A sum of squares for a Heisenberg magnet on a graph of six sites and eight bonds

Site i has spin sᵢ and spin vector Sᵢ (ħ = 1). Enclose the lowest eigenvalue E₀ of
  (a) H = S₁·S₂ + 2S₁·S₃ + 2S₂·S₄ + S₃·S₅ + S₃·S₆ + S₄·S₅ + S₄·S₆ + S₅·S₆, with all spins 1/2
  (b) H = S₁·S₂ + S₁·S₃ + S₂·S₄ + S₃·S₅ + S₃·S₆ + S₄·S₅ + S₄·S₆ + S₅·S₆, with all spins 1/2

Bounds are rounded outwards (lower ones down, upper ones up). Percentages come from the rounded numbers as printed.

(a) The aim is to write the energy as a constant plus squares A†A, whose means cannot be negative. Write [i j] for 4Sᵢ·Sⱼ. For spins ½, [i j]² = 3 − 2[i j] and [i j][j k] + [j k][i j] = 2[i k]. H is unchanged by the site permutations (5 6) and (1 2)(3 4). Average the ground state over the group that these generate, and write ≃ between operators that then have equal means. Let K = 4H ≃ [1 2] + 4[1 3] + 4[3 5] + [5 6], and take
  A₁ = [1 5] + [1 6]
    A₁² = 6 − 2[1 5] + 2[5 6] − 2[1 6] ≃ 6 − 4[1 5] + 2[5 6]
  A₂ = 3 + [1 2] + [1 3] + [2 3]
    A₂² = 18 + 6[1 2] + 6[1 3] + 6[2 3] ≃ 18 + 6[1 2] + 6[1 3] + 6[1 4]
  A₃ = 10 + 3[1 3] − [2 3] + 2[3 5] + 2[3 6]
    A₃² = 154 + 42[1 3] − 22[2 3] + 32[3 5] + 32[3 6] − 6[1 2] + 12[1 5] + 12[1 6] − 4[2 5] − 4[2 6] + 8[5 6] ≃ 154 + 42[1 3] − 22[1 4] + 64[3 5] − 6[1 2] + 16[1 5] + 8[5 6]
Let W = 12A₁² + 11A₂² + 3A₃², and compare it with the energy term by term:
operator | coefficient in W | in 48K
[1 2] | 11·6 + 3·(−6) = 48 | 48
[1 3] | 11·6 + 3·42 = 192 | 192
[3 5] | 3·64 = 192 | 192
[5 6] | 12·2 + 3·8 = 48 | 48
[1 5] | 12·(−4) + 3·16 = 0 | 0
[1 4] | 11·6 + 3·(−22) = 0 | 0
1 | 12·6 + 11·18 + 3·154 = 732 | 0
So 48K ≃ W − 732. As ⟨W⟩ ≥ 0, 4E₀ ≥ −61/4 = −15.25.

For an upper bound, take 5a + b, where a = (1,3)(2,4)(5,6), b = (1,2)(3,4)(5,6) are products of singlets (↑↓ − ↓↑)/√2. Between two of them, Sᵢ·Sⱼ is −3/4 or 3/4 times the overlap if their bonds link i to j in an odd or even number of steps, and otherwise 0. So
  ⟨a|H|a⟩ = (3/4)(−2 − 2 − 1) = −15/4
  ⟨a|b⟩ = 1/2, ⟨a|H|b⟩ = (3/8)(−1 − 2 − 2 − 1) = −9/4
  ⟨b|H|b⟩ = (3/4)(−1 − 1) = −3/2
and ⟨H⟩ = [25·(−15/4) + 10·(−9/4) − 3/2]/[25 + 10·(1/2) + 1] = −471/124 ≤ −3.7983.

Hence −3.8125 ≤ E₀ ≤ −3.7983, a gap of 0.37% of the trial energy's depth below the spectrum's mean (at 0). Numerically (uncertified) E₀ ≈ −3.8028, so the lower bound has 68% of the slack.

(b) Average as before. Let K = 4H ≃ [1 2] + 2[1 3] + 4[3 5] + [5 6], and take
  A₁ = 11 − 2[1 2] − 3[2 3] + 4[3 5] + 4[3 6] + [5 6]
    A₁² = 259 − 52[1 2] − 84[2 3] + 64[3 5] + 64[3 6] + 52[5 6] + 12[1 3] − 16[1 2][3 5] − 16[1 2][3 6] − 4[1 2][5 6] − 24[2 5] − 24[2 6] − 6[2 3][5 6] ≃ 259 − 52[1 2] − 84[1 4] + 128[3 5] + 52[5 6] + 12[1 3] − 32[1 2][3 5] − 4[1 2][5 6] − 48[1 5] − 6[1 4][5 6]
  A₂ = 8 + 2[1 2] + [1 4] + 2[2 4] + [4 5] + [4 6]
    A₂² = 97 + 28[1 2] + 22[1 4] + 28[2 4] + 14[4 5] + 14[4 6] + 4[1 2][4 5] + 4[1 2][4 6] + 2[1 5] + 2[1 6] + 4[2 5] + 4[2 6] + 2[5 6] ≃ 97 + 28[1 2] + 22[1 4] + 28[1 3] + 28[3 5] + 8[1 2][3 5] + 12[1 5] + 2[5 6]
Let W = A₁² + 4A₂²:
operator | in W | in 60K
[1 2] | −52 + 4·28 = 60 | 60
[1 3] | 12 + 4·28 = 124 | 120
[3 5] | 128 + 4·28 = 240 | 240
[5 6] | 52 + 4·2 = 60 | 60
[1 4] | −84 + 4·22 = 4 | 0
[1 2][3 5] | −32 + 4·8 = 0 | 0
[1 2][5 6] | −4 | 0
[1 5] | −48 + 4·12 = 0 | 0
[1 4][5 6] | −6 | 0
1 | 259 + 4·97 = 647 | 0
So 60K ≃ W − 647 − 4[1 3] − 4[1 4] + 4[1 2][5 6] + 6[1 4][5 6]. As ⟨W⟩ ≥ 0 and each bracket is −3 or 1, 4E₀ ≥ (−647 − 4 − 4 − 12 − 18)/60 = −137/12 ≥ −11.4167.

For an upper bound, take 4a + 3b − c, where a = (1,2)(3,5)(4,6), b = (1,2)(3,6)(4,5), c = (1,5)(2,6)(3,4). So
  ⟨a|H|a⟩ = (3/4)(−1 − 1 − 1) = −9/4
  ⟨a|b⟩ = 1/2, ⟨a|H|b⟩ = (3/8)(−1 − 1 − 1 − 1 − 1 + 1) = −3/2
  ⟨a|c⟩ = 1/4, ⟨a|H|c⟩ = (3/16)(−1 + 1 + 1 − 1 + 1 + 1 − 1 − 1) = 0
  ⟨b|H|b⟩ = (3/4)(−1 − 1 − 1) = −9/4
  ⟨b|c⟩ = −1/4, ⟨b|H|c⟩ = (−3/16)(−1 − 1 − 1 + 1 − 1 − 1 + 1 − 1) = 3/4
  ⟨c|H|c⟩ = (3/4)(0) = 0
and ⟨H⟩ = [16·(−9/4) + 24·(−3/2) + 9·(−9/4) − 6·(3/4)]/[16 + 24·(1/2) − 8·(1/4) + 9 − 6·(−1/4) + 1] = −2.58.

Hence −2.8542 ≤ E₀ ≤ −2.58, a gap of 11% of the trial energy's depth below the spectrum's mean (at 0). Numerically E₀ ≈ −2.5811, so the lower bound has over 99% of the slack.